Frustrating spins 1/2 and 1 on a tube of 3 stacked triangles

Sites 1, 2, 3, 7, 8, 9 have spin s = 1; sites 4, 5, 6 have spin s = 1/2. H = Σ J Sᵢ·Sⱼ over 15 bonds:
J = 1 on 1–4, 2–5, 3–6, 4–7, 5–8, 6–9
J = −1 on 1–2, 1–3, 2–3, 7–8, 7–9, 8–9
J = x on 4–5, 4–6, 5–6
As x rises from 0, bound the first point x* at which the ground state's total spin changes.

Bounds are rounded outwards (lower ones down, upper ones up), and the intercepts and slopes of the states' lines are rounded up. Percentages come from the printed bounds.

Write H = A + xB. For x ≤ 0, Lieb–Mattis applies to the sublattices {1,2,3,7,8,9} and {4,5,6}, of spins 6×1 = 6 and 3×1/2 = 3/2, so S = 9/2. Let E be the lowest energy with S = 9/2, and F that of the other 7 sectors. Certified diagonalization (<0.1 s) gives, at x = 0:
S | multiplets | energy ≥ | slope ⟨B⟩ ≤
1/2 | 178 | −7.681 | 0.691
3/2 | 272 | −8.276 | 0.658
5/2 | 258 | −8.840 | 0.644
7/2 | 177 | −9.398 | 0.635
9/2 | 90 | −9.953 | 0.628
11/2 | 33 | −7.825 | 0.711
13/2 | 8 | −5.501 | 0.751
15/2 | 1 | −3.001 | 0.751

Split B into solvable pieces, with S(…) summing spins:
  0.5 S(4,5,6)² ≥ 0.5×(1/2)×(3/2) = 0.375
Subtract the squares' s(s+1) terms, 1.5×0.75 = 1.125. So B ≥ 0.375 − 1.125 = −0.75. By Weyl, F ≥ −9.398 − 0.75x while E's state at x = 0 gives E ≤ −9.952 + 0.628x, so x* ≥ 0.554/1.378 ≥ 0.402.

E and F are concave, so they lie above their chords and below their states' lines ⟨A⟩ + x⟨B⟩. The spin holds while one of E's lines is under F's chords, and has changed once one of F's lines is under E's chords. A coarse scan first finds the spin changed at x = 2, so start there.
x = 2: E ≥ −8.915 with line −9.601 + 0.344x, and F ≥ −8.995 (S = 11/2) with line −7.513 − 0.74x.
  −9.601 + 0.344x minus F's chord is −0.203 at 0 and 0.082 at 2, so x* ≥ 2×0.203/0.285 ≥ 1.42.
  −7.513 − 0.74x minus E's chord is 2.44 at 0 and −0.078 at 2, so x* ≤ 2×2.44/2.518 ≤ 1.94.
x = 1.7: E ≥ −9.029 with line −9.736 + 0.417x, and F ≥ −8.773 (S = 11/2) with line −7.515 − 0.739x.
  [0, 1.7] is safe: at worst, at 1.7, −9.027 < −8.773.
  −9.601 + 0.344x minus F's chord is −0.2432 at 1.7 and 0.082 at 2, so x* ≥ 1.7 + 0.3×0.2432/0.3252 ≥ 1.9243.
  −7.515 − 0.739x minus E's chord is 0.2577 at 1.7 and −0.078 at 2, so x* ≤ 1.7 + 0.3×0.2577/0.3357 ≤ 1.9303.
x = 1.935: E ≥ −8.9372 with line −9.6353 + 0.3609x, and F ≥ −8.9462 (S = 11/2) with line −7.5142 − 0.7399x.
  −9.6353 + 0.3609x minus F's chord is −0.24877 at 1.7 and 0.0092415 at 1.935, so x* ≥ 1.7 + 0.235×0.24877/0.2580115 ≥ 1.9265.
  −7.5142 − 0.7399x minus E's chord is 0.25697 at 1.7 and −0.0087065 at 1.935, so x* ≤ 1.7 + 0.235×0.25697/0.2656765 ≤ 1.9273.

So 1.9265 ≤ x* ≤ 1.9273. The width is 0.042% of the lower end, and Weyl's bound reached 21% of that end. Classical spins start to cant near 1.14. Further diagonalization finds a ground state with S = 11/2 at x = 1.94, 2, 3, 5 and 10.